The saturation field of the spin-½ XXZ bond-alternating chain

Each cell n ∈ ℤ has spins aₙ and bₙ of length ½ (ħ = 1), and

H = H₀ − h Sᶻ_total, with H₀ = Σₙ [−(aˣₙbˣₙ + aʸₙbʸₙ) − 2 aᶻₙbᶻₙ + bˣₙaˣₙ₊₁ + bʸₙaʸₙ₊₁ + 2 bᶻₙaᶻₙ₊₁].

Bracket h_sat, the least h at which the polarized state is a ground state.

Bounds and percentage ranges are rounded outwards (lower ends down, upper ends up). Excesses come from the printed numbers.

The polarized state has ⟨H₀⟩ = −2 × 1/4 + 2 × 1/4 = 0 per cell. A magnon (one spin lowered by a step) of momentum k costs an eigenvalue of h + T, where the Hermitian matrix T has

T_aa = 0, T_bb = 0, T_ab = −0.5 + 0.5 e^(−ik).

With u = cos k, det(h + T) = h² + 0.5u − 0.5. This is h² at k = 0 and (h − 1)(h + 1) at k = π. Over all k, the largest root in h occurs at k = π. Below it a magnon lowers the energy, so h_sat ≥ h₁ = 1, where det(h + T) = 0.5(u + 1).

For each spin let ν = ½ − Sᶻ and β = S⁺. Then, summing the quadratic form over sites, H = const + β†(h + T)β + V, with

V = Σₙ [−2 ν(aₙ)ν(bₙ) + 2 ν(bₙ)ν(aₙ₊₁)].

At h = 1, with |A|² = A†A, β†(h + T)β = Σₙ [(1/2) |a⁺ₙ − b⁺ₙ|² + (1/2) |b⁺ₙ + a⁺ₙ₊₁|²]. Magnons attract through ν(aₙ)ν(bₙ), so h₁ might not suffice.

N magnons that change H₀ by E prove h_sat ≥ −E/N. On Bloch sums of the magnon pairs a₁b₁, a₁a₂, a₁b₂ and b₁b₂ with momentum 0, H₀ changes by [[−2, 0.5, 0, 0.5], [0.5, 0, −0.5, 0], [0, −0.5, 0, −0.5], [0.5, 0, −0.5, 0]], with lowest level at most −2.2469, so h_sat ≥ 1.1234, above h₁. Each row below limits the span from the first magnon to the last, in sites ordered a₁, b₁, a₂, …, which cramps the larger N.

N | greatest span | states | momentum | mean span | h_sat ≥ | above h₁?
2 | 48 | 96 | 0 | 1.3 | 1.1547 | yes
3 | 24 | 552 | π | 6.1 | 1.1105 | yes
4 | 16 | 1120 | 0 | 8.8 | 1.1534 | yes
5 | 12 | 990 | π | 8.6 | 1.1263 | yes
6 | 12 | 1584 | 0 | 9.5 | 1.1453 | yes

The two magnons favour a₁b₁ (77%), a₁a₂ (7.4%) and b₁b₂ (7.4%), with the rest spread over other configurations.

From above, H is the sum of the translates of

K = −(aˣ₁bˣ₁ + aʸ₁bʸ₁) − 2 aᶻ₁bᶻ₁ + bˣ₁aˣ₂ + bʸ₁aʸ₂ + 2 bᶻ₁aᶻ₂ − h[(1/2) (aᶻ₁ + aᶻ₂) + bᶻ₁],

whose polarized state lies below all its states with 1, 2 and 3 magnons beyond h ≈ 2.2361, 0.882 and 0.000, so h_sat ≤ 2.237. Longer runs of sites, and added terms that cancel between translates, give these upper bounds:

best cluster tried of each length | equal shares | best terms added | excess over 1.1547 | time
a₁b₁a₂ | 2.237 | 1.236 | 7.0% | 0.04 s
b₁…a₃ | 1.225 | 1.225 | 6.1% | 0.05 s
a₁…a₃ | 1.750 | 1.184 | 2.5% | 0.07 s
b₁…a₄ | 1.204 | 1.180 | 2.2% | 0.09 s
a₁…a₄ | 1.584 | 1.167 | 1.1% | 0.2 s
a₁…b₄ | 1.580 | 1.166 | 0.98% | 0.3 s
a₁…a₅ | 1.500 | 1.1613 | 0.57% | 2 s

So 1.1547 ≤ h_sat ≤ 1.1613, which exceeds h₁ by 15.4 to 16.2%. The lower bound comes from the row with N = 2 and greatest span 48, and the upper from the row a₁…a₅, by separate certificates that are not printed.

With coupling g on bᶻₙaᶻₙ₊₁, and 2, 3 and 4 magnons kept within spans of only 32, 16 and 10 sites, which can understate or hide their binding:

g | h₁ | reached at | from 2 to 4 magnons | best upper bound on a₁…b₄
0.5 | 0.25 | k = π | 0.4093 (N = 2) | 0.4248
1 | 0.5 | k = π | 0.6573 (N = 2) | 0.6704
3 | 1.5 | k = π | 1.6530 (N = 2) | 1.6628
4 | 2 | k = π | 2.1520 (N = 2) | 2.1611
6 | 3 | k = π | 3.1506 (N = 2) | 3.1592